Five neutrons in the 0g9/2 shell with a delta force: bounds on the lowest I = 9/2 level

Five neutrons occupy one j = 9/2 orbit, a finite basis of 10 states, as in the simplest model of ⁷³Ni on a ⁶⁸Ni core. In MeV,
H = −2 n₀ − 0.48 n₂ − 0.25 n₄ − 0.15 n₆ − 0.08 n₈,
where n_J counts the pairs of angular momentum J = 0, 2, …, 8. The pair energies are those of an attractive contact force, scaled and rounded. Bound E, the lowest of the three levels with total spin I = 9/2.

After allowing for any numerical error, bounds are rounded outwards (lower ones down, upper ones up), and the certificate's collected terms down. Gaps and percentages come from the printed numbers.

⟨H⟩ depends only on the mean n_J ≥ 0, so minimizing it under any conditions that every state obeys bounds E from below. There are 5·4/2 = 10 pairs, so E ≥ 10·(−2) = −20. Written as a sum over pairs, I² fixes X = 6 n₂ + 20 n₄ + 42 n₆ + 72 n₈ at I(I + 1) + 5·3·j(j + 1) = 99/4 + 1485/4 = 396. These sum rules give −9.440, at n₀ = 9/2 and n₈ = 11/2.

The square of the rank-k multipole operator (k = 2, …, 9) can't be negative. Recoupled into pairs, it is G_k = 5 + 2 Σ R_k(J) n_J ≥ 0, with R_k(J) = −10{9/2 9/2 J; 9/2 9/2 k} (a 6j symbol). With v particles unpaired (the seniority), the quasi-spin Casimir gives n₀ = (5 − v)(7 − v)/20. The levels divide into 1 with v = 1, 1 with v = 3 and 1 with v = 5, so n₀ ≤ 6/5.

Of these 9 inequalities the minimum violates five. Each step imposes the violated one that raises the bound most. Only the closest runners-up are named.
1. Imposing n₀ ≤ 6/5 gives E ≥ −4.544, at n₀ = 6/5, n₂ = 18/5 and n₈ = 26/5. In its place, G₃ (which was −9.4) would give −5.586, G₅ (which was −6.6) would give −5.766 and G₉ (which was −4.0) would give −5.845.
2. G₃ = 5 − (858 n₀ + 299 n₂ − 347 n₄ − 160 n₆ + 420 n₈)/429 is −5 there. Imposing G₃ ≥ 0 gives E ≥ −4.088, at n₀ = 6/5, n₂ = 61/35, n₆ = 143/35 and n₈ = 104/35. In its place, G₉ (which was −1.3) would give −4.232.
Now all 9 hold. For a certificate, subtract the conditions with rounded multipliers, collect terms, and give all 10 pairs the lowest coefficient:
H ≥ H − 1.362 (6/5 − n₀) − 0.09137 G₃ − 0.006451 (X − 396)
≥ 0.46334 − 0.45526 n₀ − 0.45503 n₂ − 0.45293 n₄ − 0.45502 n₆ − 0.45502 n₈
≥ 0.46334 − 10·0.45526 ≥ −4.090. The unrounded certificate, which isn't printed, proves the stronger −4.088.
Leaving out one group at a time, the linear program falls to −4.644 without seniority and to −4.544 without the odd-rank G_k, and can spare the even-rank G_k.

Trial states in this sector bound E from above. The one of seniority 1, with n_J ≈ 1.20, 1.00, 1.80, 2.60, 3.40, gives E ≤ −3.991. One of greatest G₂, with n_J ≈ 1.12, 0.85, 2.52, 1.87, 3.64, gives E ≤ −3.843. The best I = 9/2 vector in 14 determinants (5 ms), with n_J ≈ 1.20, 1.00, 1.80, 2.60, 3.40, gives E ≤ −3.992. The best vector's excess of 0.098 MeV over −4.090 comes from the certificate's terms (multiplier times value in the unrounded state), led by 0.09137·1.00 for G₃ (93%) and 0.00233·1.80 for n₄ (4%).

For O of the form a†a†a† (T1) or a†a†a (T2), the three-body terms of O†O + OO† ≥ 0 cancel, which leaves 22 matrix conditions on the n_J, of size ≤ 5. Step 2 violates 13, above all T1 at rank 3/2. That one implies −49 n₀ − 49 n₂ + 193 n₄ + 13 n₆ − 49 n₈ ≥ 0, where step 2 has −237, and this cut alone gives −4.085. With all 22, a minimum (uncertified) has n_J ≈ 1.20, 1.27, 1.60, 2.35, 3.58.
conditions | E ≥ | gap | time
sum rules | −9.440 | 306% | <1 ms
linear program | −4.088 | 5.4% | <1 ms
+ T1 | −4.085 | 5.2% | 10 ms
+ T2 | −4.050 | 3.3% | 30 ms
Gaps to the upper bound are shares of the 1.779 MeV of binding below −2.213, the mean energy of all states. So −4.050 ≤ E ≤ −3.992 MeV, with the lower bound from the T2 row, whose own certificate isn't printed.

Nearby spins have these numbers of levels, two lower bounds and upper bound.
I | levels | linear program | + T1, T2 | E ≤
1/2 | 1 | −2.61 | −2.39 | −2.16
3/2 | 1 | −3.14 | −3.00 | −2.66
5/2 | 2 | −3.10 | −3.00 | −2.77
7/2 | 2 | −3.06 | −2.96 | −2.93
9/2 | 3 | −4.09 | −4.05 | −3.99
11/2 | 2 | −2.93 | −2.85 | −2.66
13/2 | 2 | −2.85 | −2.76 | −2.68
15/2 | 2 | −2.75 | −2.66 | −2.43
The ground state lies at or below −3.99. Run on all 12 possible spins, listed or not, the linear program proves that it has I = 9/2, the least bound among the rest being −3.14 at I = 3/2.